Bosons with frustrated hopping on the kagome lattice at fixed chemical potential: moment bootstrap

Each site of the infinite kagome lattice (corner-sharing triangles) holds any number of bosons, n = b†b. A site has 4 neighbours.
H = Σ_⟨ij⟩ (b_i†b_j + h.c.) + (3/2) Σ n_i(n_i − 1) − 2 Σ n_i.
Bound e, the lowest energy per site over all particle numbers.

Bounds and proved ranges are rounded outwards (lower ends down, upper ends up). Gaps come from the rounded bounds.

For a first lower bound, dropping (b_i + b_j)†(b_i + b_j) ≥ 0 from every bond leaves (3/2)n(n − 1) − 6n on each site. For n = 0, 1, 2, … this convex function starts 0, −6, −9, −9, −6, so e ≥ −9.

Trial states give the upper bounds −3.554 from a mean-field product with ⟨n⟩ = 1.64 and |⟨b⟩| = 1.18; −3.598 from a product of clusters of 3 sites.

The bootstrap works with the moments of a large periodic lattice's ground state, which stays a ground state when averaged over the space group, complex conjugation and the global phase. Let 1 be a neighbour of site 0, and average over the choices. Then
e = −2⟨n⟩ + (3/2)⟨b†²b²⟩ + 4⟨b₀†b₁⟩.
Minimizing this under constraints that the ground state obeys gives a lower bound. For any operators O, the matrix ⟨O†O′⟩ is positive (positivity), and ⟨[H, O]⟩ = 0 (stationarity). As no O can lower the energy, the matrix G(O, O′) = ½⟨O†[H, O′] + O′†[H, O]⟩ is positive too (stability). For example,
G(b, b) = 2⟨n⟩ − 3⟨b†²b²⟩ − 4⟨b₀†b₁⟩
G(b†, b†) = −2 + 4⟨n⟩ + 3⟨b†²b²⟩ + 4⟨b₀†b₁⟩
G(n, n) = −4⟨b₀†b₁⟩
G(b², b²) = ⟨b†²b²⟩ − 6⟨b†³b³⟩ − 8⟨b₀†²b₀b₁⟩
G(b†b², b†b²) = −⟨b†²b²⟩ − 7⟨b†³b³⟩ − 3⟨b†⁴b⁴⟩ − 8⟨b₀†²b₀b₁⟩ − 4⟨b₀†³b₀²b₁⟩
G(b†², b†²) = −2 + 32⟨n⟩ + 35⟨b†²b²⟩ + 6⟨b†³b³⟩ + 16⟨b₀†b₁⟩ + 8⟨b₀†²b₀b₁⟩
G(b, b†b²) = −⟨b†²b²⟩ − 3⟨b†³b³⟩ − 4⟨b₀†²b₀b₁⟩

The first rung is positivity for the operators 1, b₀², b₀³, and b, b† and n on site 0 and its 4 neighbours. Later rungs add stationarity and stability, which grow with the moments in use, and these groups of operators with their adjoints (not counting any that the first rung has):
hops (8 operators): b_i†b_j, n_j on bonds at site 0
far (44 operators): b within three steps
two-step (28 operators): b_i†b_k for two-step paths that contain site 0, other than the hops
cubics (42 operators): b_i, n_i b_i, n_i b_j, b_i†b_j² on the hops' bonds
pairs (17 operators): b_i², b_i b_j there
quartics (25 operators): b_i†²b_i², b_i†²b_i b_j, n_i n_j there
integers: ⟨O†(n₀ − m)(n₀ − m − 1)O′⟩ is positive, for m = 0…3 and O of degree 2 or less
Each dual certificate is checked in interval arithmetic. Its residual is controlled by a priori bounds ⟨b†ᵏbᵏ⟩ ≤ 3.0, 6.0, 11, 21, … for k = 1, 2, …, which follow from G(bᵏ, bᵏ) ≥ 0.

Each row keeps the earlier constraints. Where there was a choice, the first column shows the gap that each candidate would leave, and the best was taken. Gaps to −3.598 are relative to the size of the best trial state's hopping energy, which is 2.82.
gap if added | added | moments | largest matrix | e ≥ | gap | seconds (other candidates excluded)
– | first rung | 9 | 6 | −5.042 | 51% | 0.02
– | stationarity and stability | 15 | 6 | −5.042 | 51% | 0.03
hops 24%, far 51%, two-step 38%, cubics 34%, pairs 51%, quartics 46%, integers 50% | hops | 58 | 14 | −4.276 | 24% | 0.06
far 24%, two-step 19%, cubics 22%, pairs 23%, quartics 20%, integers 24% | two-step | 178 | 42 | −4.130 | 19% | 0.2
far 19%, cubics 16%, pairs 16%, quartics 13%, integers 19% | quartics | 368 | 67 | −3.976 | 13% | 0.5
far 13%, cubics 12%, pairs 13%, integers 13% | cubics | 509 | 67 | −3.934 | 12% | 0.8
far 11%, pairs 12%, integers 12% | far | 848 | 67 | −3.921 | 11% | 3
pairs 11%, integers 11% | integers | 861 | 67 | −3.914 | 11% | 3
– | pairs | 861 | 67 | −3.913 | 11% | 2
The last rung has 104 stationarity equations. Its gap is 17% without stability, 17% without hops, 16% without two-step, 16%* without quartics, 13% without cubics, 12% without far and still 11% without any one of stationarity, integers or pairs. An asterisk means that the solver stalled short of the optimum, and the entry is the best that was certified with those constraints or some of them.

Some optimal moments of the first and last rungs follow. They are uncertified, and quantities at an optimum use their unrounded values. Extremizing a moment on the last rung, with the energy held below the best trial state's, proves a range for it. A dash marks a first-rung moment that isn't in e.
moment | first rung | last rung | proved range
⟨n⟩ | 1.83 | 1.68 | 1.33 to 1.93
⟨b†²b²⟩ | 1.53 | 1.61 | 0.80 to 2.22
⟨b₀†b₁⟩ | −0.92 | −0.74 | −0.84 to −0.52
⟨n₀n₁⟩ | – | 2.71 | 1.64 to 3.64
⟨b†³b³⟩ | – | 0.68 | 0.08 to 1.26
At the last optimum, G(b, b†b²)² ≤ G(b, b) G(b†b², b†b²) reads 0.0901² ≤ 1.50 × 2.70. The density is strictly between 1 and 2, which excludes a Mott insulator of integer filling. In all, −3.913 ≤ e ≤ −3.598. Fitted to the last rung's moments, the operator A ≈ b₀ + 0.4n₀b₀ + 0.51 Σ_j b_j − 0.07n₀ Σ_j b_j + 0.29 Σ_j n_j b_j has ⟨A†A⟩ = 0.017 before rounding, against 1.7 for its first term alone, so its square is a nearly tight constraint.

With stationarity, stability, hops, two-step and quartics added, at other chemical potentials:
coefficient of Σ n | e ≥ | trial state's e | ⟨n⟩
−1/2 | −1.84 | −1.53 | 0.71 to 1.48
−5/4 | −2.81 | −2.46 | 0.97 to 1.74
−11/4 | −5.34 | −4.92 | 1.48 to 2.26
−7/2 | −6.90 | −6.45 | 1.74 to 2.52